Stretching zero-point energy of bromofluoroamine

Consider the 3 bonds of bromofluoroamine (SMILES FNBr), leaving out all other motion: 1 is N–Br (1.923 Å, a = 1.67 Å⁻¹); 2 is N–F (1.416 Å, a = 2.04 Å⁻¹); 3 is N–H (1.023 Å, a = 2.19 Å⁻¹). With Δrᵢ a bond's extension and aᵢ its Morse parameter, let xᵢ = aᵢΔrᵢ ∈ ℝ, pᵢ = −i∂/∂xᵢ and yᵢ = 1 − exp(−xᵢ). Wilson's kinetic matrix and B3LYP/def2-TZVPP force constants, rounded and without couplings under 0.4%, give symmetric matrices g and f. In cm⁻¹, H = p·gp + y·fy, with

p·gp = 3.95p₁² + 8.7p₂² + 86p₃² − 2.4p₁p₂ − 1.7p₁p₃ − 1.9p₂p₃,
y·fy = 21900y₁² + 26400y₂² + 34000y₃² + 9500y₁y₂ − 1500y₁y₃.

Bound its lowest eigenvalue E. All claims are about this model, not about experiment.

Bounds, including any figure marked "at least", are rounded outwards (lower ones down, upper ones up); within lower bounds, ε and d·η/2 are rounded up, and the bonds' energies down, while the full N is shrunk slightly. The percentages below come from the printed numbers.

Uncoupled, each bond would be a Morse oscillator with energy √(gᵢᵢfᵢᵢ) − gᵢᵢ/4, in all 293.130 + 477.074 + 1688.471 = 2458.675. Since |2gᵢⱼpᵢpⱼ| ≤ ε(gᵢᵢpᵢ² + gⱼⱼpⱼ²) for ε = |gᵢⱼ|/√(gᵢᵢgⱼⱼ), and likewise for f, paying for the cross terms leaves the shares (0.748, 0.76, 0.918) of the gᵢᵢ and (0.774, 0.802, 0.972) of the fᵢᵢ. So E ≥ 223.05 + 372.5 + 1595.52 = 2191.07, and with one quantum in bond 1 the next level is at least 2632.74.

Completing a square with any vector field F(x) gives p·gp ≥ div F − F·g⁻¹F. Take F = N(y − η) for a matrix N with diagonal d, so that div F = Σdᵢ(1 − yᵢ), and put η = f⁻¹d/2. What remains is a quadratic form, and

E ≥ tr N − d·η/2 whenever f − Nᵀg⁻¹N ⪰ 0.

For N = diag(259.5, 450.9, 1665.2) that matrix has the pivots 4050, 1910, 0.515, and E ≥ 2375.6 − 22.87. The choice N = √(gf) makes the matrix vanish. Its trace is half the sum of the harmonic frequencies 572.2, 942.9, 3421.1, which before their rounding is at least 2468.070. It has d = (284.75, 473.42, 1709.89) and η = (0.00564, 0.00795, 0.0253), whose unrounded values give d·η/2 ≤ 24.290. A rounded version that passes the test exactly is N = [284.75, −17.33, −16.1; 19.96, 473.42, −14.23; −43.79, −13.68, 1709.88], which gives 2443.760.

From above, take the product of exp(−bᵢ(1 − mᵢ)xᵢ + bᵢyᵢ), with b = (74.46, 55.09, 19.88) and means ⟨y⟩ = m = (0.00584, 0.00803, 0.0253). Its energy is 1217.13 (kinetic) + 1217.38 (variances) + 24.44 (m·fm). Ritz's method multiplies it by polynomials in y. Each distance below is to the best opposite bound, 2443.82674 or 2443.82701, relative to the anharmonic correction 24.290.

method | bound | distance | time
N diagonal | ≥ 2352.73 | 375% | 20 ms
N full (9 entries) | ≥ 2443.780 | 0.19% | 3 ms
degree 0 (1 function) | ≤ 2459.0 | 62% | 40 ms
degree 2 (10 functions) | ≤ 2444.22 | 1.6% | 20 ms
degree 4 (35 functions) | ≤ 2443.840 | 0.055% | 20 ms
degree 6 (84 functions) | ≤ 2443.82736 | 0.0026% | 20 ms
degree 8 (165 functions) | ≤ 2443.82701 | 0.0011% | 30 ms

Temple's inequality, with the variance 0.04859 at degree 8 and the next level's bound 2632.74, gives E ≥ 2443.82674. That beats the full N. So 2443.82674 ≤ E ≤ 2443.82701 for bromofluoroamine, and the uncoupled value is too high by at least 14.

Forcing some entries of N to zero, and maximizing its trace again, shows what the 3 kinds of pair with the largest |NᵢⱼNⱼᵢ| are worth; the loss is the fall in the lower bound. Couplings are relative to the geometric mean of the diagonal, and the correlation of the y's is the Ritz state's.

pairs | bonds | in g | in f | correlation | loss
(1,3) | N–Br, N–H | −0.046 | −0.027 | −0.007 | 43
(1,2) | N–Br, N–F | −0.205 | 0.198 | −0.195 | 3.8
(2,3) | N–F, N–H | −0.035 | 0 | −0.016 | 22

For other masses, recalculate the full N, and the Ritz value at degree 8 with b and m adapted to the new g. A deuteron on bond 3 makes g₃₃ = 45.92 and 1993.044 ≤ E ≤ 1993.093.

Gaps and ratios use the printed bounds unless stated. Intermediate decimals and uncertified values are each rounded from full precision. The final lower bound is from Temple's inequality. The rounded N that is printed proves less.